The best order of 5 unequal line charges in a linear harmonic trap

5 classical particles move on the x axis: 1 of kind A (charge q = 2, trap energy 0.5x²), 1 of kind B (charge q = 4, trap energy 0.5x²), 2 of kind C (charge q = 6, trap energy 0.5x²) and 1 of kind D (charge q = 9, trap energy 0.5x²). A pair at distance r adds −qq′ ln r. Find the order in the ground state, and enclose its energy E₀.

Bounds, including the cost of other orders, are rounded outwards (lower ones down, upper ones up), and the closest rival's energy down and its slack up. Percentages come from the printed bounds.

Clusters first. Write each trap energy as kx²/2. The k total 5, so Lagrange's identity bounds the trap energy below by Σ_pairs kk′r²/10, and each pair can be minimized alone.
pair | number | energy | best r | minimum
AB | 1 | (1/10)r² − 8 ln r | 6.325 | −10.7555
AC | 2 | (1/10)r² − 12 ln r | 7.746 | −18.5661
AD | 1 | (1/10)r² − 18 ln r | 9.487 | −31.4983
BC | 2 | (1/10)r² − 24 ln r | 10.954 | −45.4499
BD | 1 | (1/10)r² − 36 ln r | 13.416 | −75.4732
CC | 1 | (1/10)r² − 36 ln r | 13.416 | −75.4732
CD | 2 | (1/10)r² − 54 ln r | 16.432 | −124.1574
So E₀ ≥ −569.55. The sum of a triple's three such pair energies has the minimum (certified as below) BAC −74.109 (×2), BAD −117.338 (×1), CAC −112.314 (×1), CAD −174.179 (×2), CBC −161.390 (×1), CBD −240.740 (×2), CCD −311.311 (×1). Each pair lies in 3 triples, and dividing the total by 3 gives E₀ ≥ −560.14. The 5 clusters of 4, divided by 3, give −544.68.

In a fixed order each pair energy is convex in x′ − x, so it lies above its tangent at trial positions, a constant force qq′/r. The particles then decouple. With G the net force on one from the others, minimizing kx²/2 − Gx gives E ≥ E_trial − Σ (kx − G)²/(2k) for that whole order. Take CCABD at −10.7, −4.1, 0, 3.2, 11.6. For each later particle, a row gives the distance, the pair energy and the force on that particle.
C₁ | 6.6, −67.935, 5.455 | 10.7, −28.443, 1.121 | 13.9, −63.165, 1.727 | 22.3, −167.648, 2.422
C₂ | 4.1, −16.932, 2.927 | 7.3, −47.709, 3.288 | 15.7, −148.698, 3.439
A₃ | 3.2, −9.305, 2.5 | 11.6, −44.118, 1.552
B₄ | 8.4, −76.616, 4.286
particle | G | kx | slack
C₁ | −10.725 | −10.7 | 0.00031
C₂ | −4.199 | −4.1 | 0.0049
A₃ | −0.004 | 0 | 8.0×10⁻⁶
B₄ | 3.229 | 3.2 | 0.00042
D₅ | 11.699 | 11.6 | 0.0049
The rows' pair energies sum to −327.191 − 213.339 − 53.423 − 76.616, and the trap adds 138.050. The minimum for CCABD is therefore in [−532.530, −532.518].

trial for CCABD | lower | upper | gap/(Σ_pairs qq′)
equal spacing 5.6 from −11.2, matched to the equilibrium | −559 | −520 | 14%
equilibrium rounded to 0.1 | −532.530 | −532.518 | 0.0043%
equilibrium rounded to 0.01 | −532.52313 | −532.52293 | 7.2×10⁻⁵%
equilibrium rounded to 0.001 | −532.52298978 | −532.52298926 | 1.9×10⁻⁷%
Here Σ_pairs qq′ = 278. Measured from the final upper bound, the cluster bounds leave 13%, 9.9% and 4.4%.

The closest rival, CBACD, taken at −10.3, −4.1, −0.8, 3.1, 12.1, has the unbalanced forces 0.069, −0.009, 0.015, −0.003, −0.072, so it can't go below its energy less its slack, −530.545 − 0.006 = −530.551. Certifying all 30 orders (up to reflection) at their equilibria, in interval arithmetic, took 0.05 s. The table has the lowest 14 and the highest two.
rank | order | spacings | E, at least
1 | CCABD | 6.59, 4.13, 3.22, 8.44 | −532.52298943
2 | CBACD | 6.17, 3.30, 3.89, 8.97 | −530.55
3 | CCBAD | 6.53, 4.94, 2.65, 8.15 | −529.24
4 | CBCAD | 6.09, 4.63, 3.25, 8.21 | −525.73
5 | CABCD | 5.99, 2.47, 4.82, 8.92 | −525.68
6 | CACBD | 6.01, 2.99, 4.74, 8.39 | −524.31
7 | BCACD | 4.59, 4.31, 3.96, 8.97 | −515.78
8 | BCCAD | 4.49, 5.70, 3.23, 8.23 | −510.47
9 | CBADC | 6.19, 3.38, 5.06, 7.33 | −507.60
10 | BACCD | 4.13, 2.75, 5.71, 8.90 | −504.53
11 | CABDC | 6.04, 2.46, 6.04, 7.27 | −502.34
12 | ACBCD | 2.22, 4.81, 4.91, 8.90 | −498.87
13 | ACCBD | 2.18, 5.43, 4.74, 8.40 | −496.87
14 | CADBC | 6.14, 3.74, 5.62, 6.10 | −495.93
29 | ACCDB | 2.14, 5.42, 7.16, 5.02 | −457.43
30 | ACDCB | 2.10, 6.33, 6.72, 4.39 | −450.55
The first equilibrium's energy is at most −532.52298942. So −532.52298943 ≤ E₀ ≤ −532.52298942, and the ground state is CCABD. Any inequivalent order costs at least 1.9 more, about 0.68% of Σ_pairs qq′.